The size of the ground state of a cored logarithmic potential, from energies alone

In the continuum in three dimensions, H = −∇² + V(r) (ħ = 1, mass ½), with V(r) = 0.5 ln(1 + r²). Without its wavefunction, bound the ground state's kinetic energy ⟨T⟩, ⟨r²⟩, ⟨1/r⟩, the probability P of r < 2.5, and the polarizability α, defined by the second-order shift −½αF² under a potential Fz. Each gap is relative to the middle of its interval.

Bounds are rounded outwards (lower ones down, upper ones up), and the least transition energy Δ is rounded down. Gaps and other percentages come from the printed numbers.

Validated node counts give 1.2246087 < E < 1.2246088 for the ground state, and put the lowest p level above 1.7023584. So every dipole transition costs at least Δ = 0.477749. The Thomas–Reiche–Kuhn sum Σ(Eₙ − E)|⟨n|z|0⟩|² = 1 then gives ⟨r²⟩ ≤ 3/Δ ≤ 6.2795 and ⟨T⟩ ≥ 3Δ/4 ≥ 0.35831 (Bertlmann–Martin).

For any f, the ground-state energy E(δ) of H + δf is concave in δ, with slope ⟨f⟩ at 0. So ⟨f⟩ lies between (E(δ) − E)/δ and (E − E(−δ))/δ, which need only lower bounds on E(±δ) and the upper bound on E. A numerical wavefunction was used to choose the size of δ, but any δ gives valid bounds.

For f = T, which changes the mass:
δ | E(δ) above | lower | E(−δ) above | upper | gap
0.1 | 1.26108 | 0.364 | 1.18493 | 0.397 | 8.7%
0.02 | 1.2321425 | 0.3766 | 1.2169478 | 0.3831 | 1.7%
0.004 | 1.2261255 | 0.3791 | 1.2230868 | 0.3805 | 0.37%

For f = r², H − δf is unbounded below, which gives no upper bound:
δ | E(δ) above | lower
0.01 | 1.28193 | 5.73
0.002 | 1.2366802 | 6.035
0.0004 | 1.2270518 | 6.107

For f = 1/r:
δ | E(δ) above | lower | E(−δ) above | upper | gap
0.1 | 1.28276 | 0.581 | 1.16429 | 0.604 | 3.9%
0.02 | 1.2364096 | 0.5900 | 1.2127216 | 0.5944 | 0.74%
0.004 | 1.2269758 | 0.59175 | 1.2222382 | 0.59265 | 0.15%

For P, f is 1 inside r = 2.5 and 0 outside:
δ | E(δ) above | lower | E(−δ) above | upper | gap
0.1 | 1.28681 | 0.622 | 1.15841 | 0.662 | 6.2%
0.02 | 1.2373835 | 0.6387 | 1.2116746 | 0.6468 | 1.3%
0.004 | 1.2271765 | 0.6419 | 1.2220345 | 0.6436 | 0.26%

From ⟨T⟩ ≤ 0.3805, Heisenberg's inequality gives ⟨r²⟩ ≥ 2.25/⟨T⟩ ≥ 5.9132, and its Coulomb version gives ⟨1/r⟩ ≤ √⟨T⟩ ≤ 0.61685. The first is exact for a Gaussian and the second for an exponential. At the uncertified true values, ⟨T⟩ ≈ 0.37983, ⟨r²⟩ ≈ 6.1265 and ⟨1/r⟩ ≈ 0.59219, these two inequalities miss by 3.3% and 4.1%, while the sum rule misses ⟨r²⟩ by 2.5% and ⟨T⟩ by 5.7%.

Altogether 6.107 ≤ ⟨r²⟩ ≤ 6.2795. Since α = 2Σ|⟨n|z|0⟩|²/(Eₙ − E), Cauchy–Schwarz with the sum rule gives α ≥ ⟨r²⟩²/4.5 ≥ 8.28 (Kirkwood), and replacing each denominator by Δ gives α ≤ 2⟨r²⟩/(3Δ) ≤ 8.77.

The same steps for other parameters, each with its own small δ:
- V = 2 ln(1 + r²) has Δ = 1.4628 and 1.097 ≤ ⟨T⟩ ≤ 1.134, so 1.984 ≤ ⟨r²⟩ ≤ 2.051, which miss the uncertified 2.0246 by 2.0% and 1.3%. Concavity gives ⟨r²⟩ ≥ 2.021, so 0.907 ≤ α ≤ 0.935.
- V = 10 ln(1 + r²) has Δ = 4.5064 and 3.379 ≤ ⟨T⟩ ≤ 3.423, so 0.6573 ≤ ⟨r²⟩ ≤ 0.6658, which miss the uncertified 0.66281 by 0.83% and 0.45%. Concavity gives ⟨r²⟩ ≥ 0.6619, so 0.0973 ≤ α ≤ 0.0985.
- V = 50 ln(1 + r²) has Δ = 12.006 and 9.004 ≤ ⟨T⟩ ≤ 9.045, so 0.2487 ≤ ⟨r²⟩ ≤ 0.2499, which miss the uncertified 0.24957 by 0.35% and 0.13%. Concavity gives ⟨r²⟩ ≥ 0.2491, so 0.0137 ≤ α ≤ 0.0139.